Four spin-½ fermions in a box with a barrier, in one dimension

Four spin-½ fermions (ħ = m = 1) move in the continuum between hard walls at x = ±2, in the potential v(x) = 4χ[0.75, 1.25], where χ is 1 on its interval and 0 elsewhere. They have the Gaussian repulsion w(r) = 0.5 exp(−r²). E is the lowest singlet, and E′ the lowest triplet.

Bounds, including those on one-particle levels and Onsager's cost, are rounded outwards (lower ones down, upper ones up). Tabulated gaps and the percentage recovered come from the printed numbers.

The lowest one-particle levels are:
orbital | free wavenumber | energy to first order in v | certified at least
1 | (1/4)π | 0.308 + 0.500 | 0.503
2 | (1/2)π | 1.234 + 0.950 | 1.932
3 | (3/4)π | 2.776 + 0.500 | 3.522
4 | π | 4.935 + 0.182 | 5.097
5 | (5/4)π | 7.711 + 0.500 | 8.200
Dropping w gives E ≥ 2 × 0.503 + 2 × 1.932 = 4.870.

Onsager: w is positive definite, so the four particles with countercharges 1.1, 0.8, 1.1 and 0.9 at −1.25, −0.75, 0 and 0.75 have energy ≥ 0, self-terms included. In place of their repulsion, v gains 1.1w(|x + 1.25|) + 0.8w(|x + 0.75|) + 1.1w(|x|) + 0.9w(|x − 0.75|), at a cost of ½(4 + 1.1² + 0.8² + 1.1² + 0.9²)w(0) + 0.88w(0.5) + 1.87w(0.75) + 1.21w(1.25) + 0.72w(1.5) + 0.99w(2) ≤ 3.017. The new levels give E ≥ 2 × 1.603 + 2 × 2.853 − 3.017 = 5.895, recovering 79% of w's effect (about 1.29).

A preliminary trial state gives E ≤ 6.16. Bazley's inequality w ≥ P[P(w + c)⁻¹P]⁻¹P − c holds for any projection P and shift c > 0. If P keeps the orbital products with energy under the cutoff 6.16 + 6c, all others stay at or above 6.16, and a finite matrix gives the bound. Projected singly, the pairs in the orbitals (1,1,2,2), even or odd under exchange, would trade means for harmonic means:
pair | number | ⟨w⟩ | 1/⟨1/(w + 0.05)⟩ − 0.05
(1,1) even | 1 | 0.322 | 0.213
(1,2) odd | 3 | 0.246 − 0.104 ≈ 0.142 | 0.074
(1,2) even | 1 | 0.246 + 0.104 ≈ 0.350 | 0.244
(2,2) even | 1 | 0.230 | 0.084
First order is about 4.870 + 0.322 + 3 × 0.142 + 0.350 + 0.230 ≈ 6.198. The cutoff 6.46 keeps one singlet and gives 5.692. The best trial state's main configurations in the first eight orbitals have these uncertified weights.
orbitals | energy | in that matrix's lowest state | in the best trial state
(1,1,2,2) | 2 × 0.503 + 2 × 1.932 = 4.870 | 1.0000 | 0.9828
(1,1,2,3) | 2 × 0.503 + 1.932 + 3.522 = 6.460 | left out | 0.0093
(1,2,2,3) | 0.503 + 2 × 1.932 + 3.522 = 7.889 | left out | 0.0042
(1,1,2,4) | 2 × 0.503 + 1.932 + 5.097 = 8.035 | left out | 0.0020
(1,2,2,4) | 0.503 + 2 × 1.932 + 5.097 = 9.464 | left out | 0.0008
(1,1,3,3) | 2 × 0.503 + 2 × 3.522 = 8.050 | left out | 0.0004
(1,1,2,5) | 2 × 0.503 + 1.932 + 8.200 = 11.138 | left out | 0.0002
all others | – | under 0.0005 | 0.0003

Rayleigh–Ritz gives upper bounds, and gaps are relative to w's effect, 1.29.
c | cutoff | states | lower | upper | gap | time
0.05 | 6.46 | 1 | 5.69 | 6.20 | 40% | 50 ms
0.3 | 7.96 | 3 | 6.05 | 6.18 | 10% | 40 ms
0.7 | 10.36 | 8 | 6.132 | 6.162 | 2.3% | 50 ms
1.5 | 15.16 | 25 | 6.1546 | 6.1588 | 0.33% | 60 ms
3 | 24.16 | 84 | 6.15791 | 6.15833 | 0.033% | 70 ms
5 | 36.16 | 220 | 6.15797 | 6.15832 | 0.027% | 0.14 s
10 | 66.16 | 853 | 6.15797 | 6.15832 | 0.027% | 0.88 s
So 6.15797 ≤ E ≤ 6.15832. Even without w, the enclosures of the orbital energies would leave a gap of 0.00028. The trial state has ⟨Σw⟩ ≈ 1.25 and largest natural occupations 2.000, 1.998, 0.002, under 0.001.

The same method encloses the other states.
state | bound without w | main orbitals and weight | lower | upper | minus E
lowest triplet | 6.460 | (1,1,2,3), 99% | 7.50747 | 7.50790 | [1.34915, 1.34993]
lowest quintet | 11.054 | (1,2,3,4), over 99% | 11.84204 | 11.84254 | [5.68372, 5.68457]
The ratio of the quintet's excitation energy to the triplet's lies in [4.2103, 4.2135].

Other repulsions give:
w | E | E′ − E
0.05 exp(−r²) | [5.00330, 5.00360] | [1.56433, 1.56506]
0.125 exp(−r²) | [5.20044, 5.20075] | [1.52703, 1.52777]
0.25 exp(−r²) | [5.52487, 5.52519] | [1.46599, 1.46674]
0.75 exp(−r²) | [6.76990, 6.77027] | [1.24080, 1.24161]